Interstitial ordering on the ABC-stacked triangular lattice, with V₁, V₂, V₃ and W

The infinite ABC-stacked triangular lattice consists of the integer points (x, y, z) with x − y ≡ z mod 3, with metric R² = x² + xy + y² + 4z². Each site has an occupation n = 0 or 1, and H = Σ V nᵢnⱼ + Σ W nᵢnⱼnₖ, counting each pair once, with couplings labelled by symmetry class. The particles model guest atoms in the galleries of a layered oxide, ignoring any lower symmetry of the host. W acts on every image of the equilateral triangle (2,−1,0), (0,0,0), (1,1,0) (2 per site).

class | R² | example | pairs per site
1 | 3 | (0,0,0) to (1,1,0) | 3
2 | 5 | (0,0,0) to (1,0,1) | 3
3 | 8 | (0,0,0) to (0,2,1) | 3

Bound the least energy per site E₀ at each filling θ from 0 to 1, for (V₁, V₂, V₃, W) = (20, 3, −5, 9), (10, 4, 2, 1), (12, 2, 2, 1), (3, 1, 1, −1) and (10, 8, 2, −5).

With spatial averages θ = ⟨n⟩, P = ⟨nᵢnⱼ⟩ and T = ⟨nᵢnⱼnₖ⟩, the energy per site is E = 3V₁P₁ + 3V₂P₂ + 3V₃P₃ + 2WT. An inequality that holds in every state of a small cluster can be averaged over all the cluster's symmetry images. That makes it a linear constraint on these moments in any configuration, periodic or not. Below, a, b, c, … are the values on a cluster's sites, in order, and brackets give the classes of their pairs. Coexisting domains of two structures attain the chord between their points (θ, E). Kanamori's method proves a chord to be E₀ by writing E minus the chord as a sum of nonnegative terms.

For (20, 3, −5, 9), E = 60P₁ + 9P₂ − 15P₃ + 18T. A search of periodic cells suggests these structures, with moments (θ, P₁, P₂, P₃, T):
I: the empty lattice; (0, 0, 0, 0, 0); E = 0
II: particles only at (0,0,0), with periods (2,0,−1), (2,−2,1), (0,2,1) (4-site cell); (1/4, 0, 0, 1/4, 0); E = −15/4
III: particles only where y ≡ 0 mod 2 (2-site cell); (1/2, 1/6, 1/6, 1/2, 0); E = 4
IV: vacancies only where y ≡ 0 mod 3 (3-site cell); (2/3, 1/3, 4/9, 4/9, 0); E = 52/3
V: vacancies only at (0,0,0), with periods (2,0,−1), (2,−2,1), (0,2,1) (4-site cell); (3/4, 1/2, 1/2, 3/4, 1/4); E = 111/4
VI: the full lattice; (1, 1, 1, 1, 1); E = 72

On the pair a (0,0,0), b (0,2,1) [in class 3], L₁ = ⟨b(1−a)⟩ = θ − P₃ ≥ 0.
Chord I–II is exact, as E + 15θ = 15L₁ + 60P₁ + 9P₂ + 18T ≥ 0.
On the tetrahedron a (2,−1,0), b (0,0,0), c (1,1,0), d (1,0,1) [ab, ac, bc in class 1; ad, bd, cd in 2], the integer N = a+b+c+d has ⟨N⟩ = 4θ and ⟨N²⟩ = 4θ + 6P₁ + 6P₂, so (N−1)(N−2) ≥ 0 gives L₂ = 1 − 4θ + 3P₁ + 3P₂ ≥ 0.
On a (0,0,0), b (1,1,0), c (−1,2,0), d (1,0,1), e (0,2,1) [ab, ac, bc, de in 1; ad, bd, be, ce in 2; ae, cd in 3], N = a+b+c−d−e has ⟨N⟩ = θ and ⟨N²⟩ = 5θ + 8P₁ − 8P₂ − 4P₃, so N(N−1) ≥ 0 gives L₃ = θ + 2P₁ − 2P₂ − P₃ ≥ 0.
Chord II–III is exact, as E − (31θ − 23/2) = (9/4)L₁ + (23/2)L₂ + (51/4)L₃ + 18T ≥ 0.
On (2,−1,0), (0,0,0), (1,1,0) [all pairs in class 1], (a+b+c−1)(a+b+c−2) ≥ 0 gives L₄ = 1 − 3θ + 3P₁ ≥ 0.
On the tetrahedron a (2,−1,0), b (0,0,0), c (1,1,0), d (1,0,1) [ad, bd, cd in class 2; abc in T], L₅ = ⟨abcd + a(1−b)(1−c)(1−d) + (1−a)(1−c)(1−d) + (1−a)(1−b)(1−d)⟩ = 2 − 5θ + 3P₂ + T ≥ 0.
Chord III–IV is exact, as E − (80θ − 36) = 15L₃ + 10L₄ + 13L₅ + 5T ≥ 0.
On (0,0,0), (1,1,0) [in class 1], L₆ = ⟨(1−a)(1−b)⟩ = 1 − 2θ + P₁ ≥ 0.
On (2,−1,0), (0,0,0), (1,1,0) [all pairs in class 1; abc in T], ⟨a(1−b)(1−c) + b(1−a)(1−c) + c(1−a)(1−b)⟩ = 3θ − 6P₁ + 3T, so L₇ = θ − 2P₁ + T ≥ 0.
Chord IV–V is exact, as E − (125θ − 66) = 15L₃ + 13L₅ + 40L₆ + 5L₇ ≥ 0.
On (0,0,0), (1,0,1) [in class 2], L₈ = ⟨(1−a)(1−b)⟩ = 1 − 2θ + P₂ ≥ 0.
Chord V–VI is exact, as E − (177θ − 105) = 15L₁ + 96L₆ + 18L₇ + 9L₈ ≥ 0.

So at chemical potential μ the ground state has θ = 1/4 for −15 < μ < 31, θ = 1/2 for 31 < μ < 80, θ = 2/3 for 80 < μ < 125 and θ = 3/4 for 125 < μ < 177. A linear program at fixed θ also bounds E₀, starting from the range that the one-site moment leaves each term alone (Fréchet's inequalities). The table gives its bound at the θ of II, III, IV and V as larger clusters are admitted, and the worst gap there, relative to the 12 by which IV beats a random arrangement with the same θ, which has E = 88/3.

θ | 1/4 | 1/2 | 2/3 | 3/4 | gap
each term alone (Fréchet) | −15/4 | −15/2 | 13 | 111/4 | 96%
plus L on ≤ 3 sites | −15/4 | 5/2 | 13 | 111/4 | 36%
plus L on ≤ 4 sites | −15/4 | 4 | 14 | 111/4 | 28%
plus L on ≤ 5 sites | −15/4 | 4 | 52/3 | 111/4 | 0

For (10, 4, 2, 1), E = 30P₁ + 12P₂ + 6P₃ + 2T. The candidates are:
I: θ = 0, E = 0
VII: particles only where 2x + z ≡ 0 mod 6 (6-site cell); (1/6, 0, 0, 0, 0); E = 0
VIII: particles only where y ≡ 0 mod 3 (3-site cell); (1/3, 0, 1/9, 1/9, 0); E = 2
IX: particles only where x + z ≡ 0 mod 2 (2-site cell); (1/2, 1/6, 1/3, 0, 0); E = 9
IV: θ = 2/3, E = 18
X: vacancies only where 2x + z ≡ 0 mod 6 (6-site cell); (5/6, 2/3, 2/3, 2/3, 1/2); E = 33
VI: θ = 1, E = 50

Chord I–VII is exact, as E = 30P₁ + 12P₂ + 6P₃ + 2T ≥ 0.
On the octahedron a (0,0,0), b (1,1,0), c (−1,2,0), d (1,0,1), e (−1,1,1), f (0,2,1) [ab, ac, bc, de, df, ef in 1; ad, ae, bd, bf, ce, cf in 2; af, be, cd in 3], N = a+b+c+d+e+f has ⟨N⟩ = 6θ and ⟨N²⟩ = 6θ + 12P₁ + 12P₂ + 6P₃, so (N−1)(N−2) ≥ 0 gives L₉ = 1 − 6θ + 6P₁ + 6P₂ + 3P₃ ≥ 0.
Chord VII–VIII is exact, as E − (12θ − 2) = 2L₉ + 18P₁ + 2T ≥ 0.
On the sites of L₉, N = a+b+c+d+e+f has ⟨N⟩ = 6θ and ⟨N²⟩ = 6θ + 12P₁ + 12P₂ + 6P₃, so (N−2)(N−3) ≥ 0 gives L₁₀ = 1 − 4θ + 2P₁ + 2P₂ + P₃ ≥ 0.
Chord VIII–IX is exact, as E − (42θ − 12) = 6L₄ + 6L₁₀ + 2T ≥ 0.
On the sites of L₉, N = a+b+c+d+e+f has ⟨N⟩ = 6θ and ⟨N²⟩ = 6θ + 12P₁ + 12P₂ + 6P₃, so (N−3)(N−4) ≥ 0 gives L₁₁ = 2 − 6θ + 2P₁ + 2P₂ + P₃ ≥ 0.
Chord IX–IV is exact, as E − (54θ − 18) = 6L₄ + 6L₁₁ + 2T ≥ 0.
On the sites of L₉, N = a+b+c+d+e+f has ⟨N⟩ = 6θ and ⟨N²⟩ = 6θ + 12P₁ + 12P₂ + 6P₃, so (N−4)(N−5) ≥ 0 gives L₁₂ = 10 − 24θ + 6P₁ + 6P₂ + 3P₃ ≥ 0.
Chord IV–X is exact, as E − (90θ − 42) = 22L₆ + 2L₇ + 2L₁₂ ≥ 0.
On the sites of L₁, L₁₃ = ⟨(1−a)(1−b)⟩ = 1 − 2θ + P₃ ≥ 0.
Chord X–VI is exact, as E − (102θ − 52) = 34L₆ + 2L₇ + 12L₈ + 6L₁₃ ≥ 0.
So θ = 1/6 for 0 < μ < 12, θ = 1/3 for 12 < μ < 42, θ = 1/2 for 42 < μ < 54, θ = 2/3 for 54 < μ < 90 and θ = 5/6 for 90 < μ < 102.

For (12, 2, 2, 1), E = 36P₁ + 6P₂ + 6P₃ + 2T. The candidates are:
I: θ = 0, E = 0
VII: θ = 1/6, E = 0
XI: particles only at (0,0,0), with periods (1,0,1), (3,−2,−1), (1,2,−1) (4-site cell); (1/4, 0, 1/12, 0, 0); E = 1/2
VIII: θ = 1/3, E = 4/3
IX: θ = 1/2, E = 8
IV: θ = 2/3, E = 52/3
XII: vacancies only at (0,0,0), with periods (1,0,1), (3,−2,−1), (1,2,−1) (4-site cell); (3/4, 1/2, 7/12, 1/2, 1/4); E = 25
X: θ = 5/6, E = 33
VI: θ = 1, E = 50

Chord I–VII is exact, as E = 36P₁ + 6P₂ + 6P₃ + 2T ≥ 0.
Chord VII–XI is exact, as E − (6θ − 1) = L₉ + 30P₁ + 3P₃ + 2T ≥ 0.
On the sites of L₂, N = a+b+c−d has ⟨N⟩ = 2θ and ⟨N²⟩ = 4θ + 6P₁ − 6P₂, so N(N−1) ≥ 0 gives L₁₄ = θ + 3P₁ − 3P₂ ≥ 0.
Chord XI–VIII is exact, as E − (10θ − 2) = 2L₉ + 2L₁₄ + 18P₁ + 2T ≥ 0.
Chord VIII–IX is exact, as E − (40θ − 12) = 6L₄ + 6L₁₀ + 2L₁₄ + 2T ≥ 0.
On the sites of L₂, N = a+b+c−d has ⟨N⟩ = 2θ and ⟨N²⟩ = 4θ + 6P₁ − 6P₂, so (N−1)(N−2) ≥ 0 gives L₁₅ = 1 − θ + 3P₁ − 3P₂ ≥ 0.
Chord IX–IV is exact, as E − (56θ − 20) = 6L₄ + 6L₁₁ + 2L₁₅ + 2T ≥ 0.
Chord IV–XII is exact, as E − (92θ − 44) = 22L₆ + 2L₇ + 2L₁₂ + 2L₁₅ ≥ 0.
Chord XII–X is exact, as E − (96θ − 47) = 34L₆ + 2L₇ + L₁₂ + 3L₁₃ ≥ 0.
Chord X–VI is exact, as E − (102θ − 52) = 40L₆ + 2L₇ + 6L₈ + 6L₁₃ ≥ 0.
So θ = 1/6 for 0 < μ < 6, θ = 1/4 for 6 < μ < 10, θ = 1/3 for 10 < μ < 40, θ = 1/2 for 40 < μ < 56, θ = 2/3 for 56 < μ < 92, θ = 3/4 for 92 < μ < 96 and θ = 5/6 for 96 < μ < 102. At θ = 2/3 the linear program's bound, with Fréchet's inequalities always kept, drops from 52/3 to 17 without L₁₅. No other single L matters there.

For (3, 1, 1, −1), E = 9P₁ + 3P₂ + 3P₃ − 2T. The candidates are:
I: θ = 0, E = 0
VII: θ = 1/6, E = 0
XI: θ = 1/4, E = 1/4
VIII: θ = 1/3, E = 2/3
IX: θ = 1/2, E = 5/2
XIII: vacancies only where 2x − y + z ≡ 0, 2 mod 6 (6-site cell); (2/3, 7/18, 4/9, 1/3, 1/6); E = 11/2
X: θ = 5/6, E = 9
VI: θ = 1, E = 13

On the sites of L₇, ⟨ab(1−c) + ac(1−b) + bc(1−a)⟩ = 3P₁ − 3T, so L₁₆ = P₁ − T ≥ 0.
Chord I–VII is exact, as E = 2L₁₆ + 7P₁ + 3P₂ + 3P₃ ≥ 0.
Chord VII–XI is exact, as E − (3θ − 1/2) = (1/2)L₉ + 2L₁₆ + 4P₁ + (3/2)P₃ ≥ 0.
On the octahedron a (0,0,0), b (1,1,0), c (−1,2,0), d (1,0,1), e (−1,1,1), f (0,2,1), add these lines, whose means follow the arrows:
  −(a + b + c + d + e + f) → −6θ
  ab + ac + bc + de + df + ef → 6P₁
  ad + ae + bd + bf + ce + cf → 6P₂
  af + be + cd → 3P₃
  −(abc + def) → −2T
Over 2⁶ states the least sum is −1, so L₁₇ = 1 − 6θ + 6P₁ + 6P₂ + 3P₃ − 2T ≥ 0.
Chord XI–VIII is exact, as E − (5θ − 1) = L₁₄ + L₁₇ ≥ 0.
On a (2,−1,0), b (0,0,0), c (3,0,0), d (1,1,0), e (1,0,1), add:
  −(a + c + d) → −3θ
  ab + ac + ad + bd + cd → 5P₁
  −be → −P₂
  ce → P₃
  −(abd + acd) → −2T
Over 2⁵ states the least sum is −1, so L₁₈ = 1 − 3θ + 5P₁ − P₂ + P₃ − 2T ≥ 0.
Chord VIII–IX is exact, as E − (11θ − 3) = 2L₁₀ + L₁₈ ≥ 0.
On the sites of L₇, L₁₉ = ⟨(1−a)(1−b)(1−c)⟩ = 1 − 3θ + 3P₁ − T ≥ 0.
Chord IX–XIII is exact, as E − (18θ − 13/2) = (3/2)L₁₁ + (3/2)L₁₃ + 2L₁₉ ≥ 0.
Chord XIII–X is exact, as E − (21θ − 17/2) = (1/2)L₁₂ + (3/2)L₁₃ + 2L₁₉ ≥ 0.
Chord X–VI is exact, as E − (24θ − 11) = 3L₆ + 3L₈ + 3L₁₃ + 2L₁₉ ≥ 0.
So θ = 1/6 for 0 < μ < 3, θ = 1/4 for 3 < μ < 5, θ = 1/3 for 5 < μ < 11, θ = 1/2 for 11 < μ < 18, θ = 2/3 for 18 < μ < 21 and θ = 5/6 for 21 < μ < 24.

For (10, 8, 2, −5), E = 30P₁ + 24P₂ + 6P₃ − 10T. The candidates are:
I: θ = 0, E = 0
VII: θ = 1/6, E = 0
XIV: particles only where y + 2z ≡ 0 mod 4 (4-site cell); (1/4, 0, 0, 1/6, 0); E = 1
VIII: θ = 1/3, E = 10/3
XV: particles only where z ≡ 0 mod 2 (2-site cell); (1/2, 1/2, 0, 0, 1/2); E = 10
XVI: vacancies only where 2x + z ≡ 0, 2 mod 6 (6-site cell); (2/3, 1/2, 1/3, 1/3, 1/2); E = 20
VI: θ = 1, E = 50

Chord I–VII is exact, as E = 10L₁₆ + 20P₁ + 24P₂ + 6P₃ ≥ 0.
Chord VII–XIV is exact, as E − (12θ − 2) = 2L₉ + 10L₁₆ + 8P₁ + 12P₂ ≥ 0.
Chord XIV–VIII is exact, as E − (28θ − 6) = 4L₂ + 6L₁₆ + 2L₁₇ ≥ 0.
On the tetrahedron a (2,−1,0), b (0,0,0), c (1,1,0), d (1,0,1) [ab, ac, bc in 1; ad, bd, cd in 2; abc in T], L₂₀ = ⟨acd + abd + bcd(1−a) + (1−a)(1−b)(1−c)(1−d)⟩ = 1 − 4θ + 3P₁ + 3P₂ − T ≥ 0.
Chord VIII–XV is exact, as E − (40θ − 10) = 6L₁₀ + 6L₁₆ + 4L₂₀ ≥ 0.
On the sites of L₁₇, add:
  −2(a + b + c + d + e + f) → −12θ
  ab + ac + bc + de + df + ef → 6P₁
  ad + ae + bd + bf + ce + cf → 6P₂
  −(abc + def) → −2T
Over 2⁶ states the least sum is −4, so L₂₁ = 2 − 6θ + 3P₁ + 3P₂ − T ≥ 0.
Chord XV–XVI is exact, as E − (60θ − 20) = 6L₁₁ + 6L₁₆ + 4L₂₁ ≥ 0.
Chord XVI–VI is exact, as E − (90θ − 40) = 24L₈ + 6L₁₃ + 10L₁₉ ≥ 0.
So θ = 1/6 for 0 < μ < 12, θ = 1/4 for 12 < μ < 28, θ = 1/3 for 28 < μ < 40, θ = 1/2 for 40 < μ < 60 and θ = 2/3 for 60 < μ < 90. At θ = 1/2 the linear program's bound drops from 10 to 9 without L₁₆. No other single L matters there.

The searches whose results were kept took 1 s.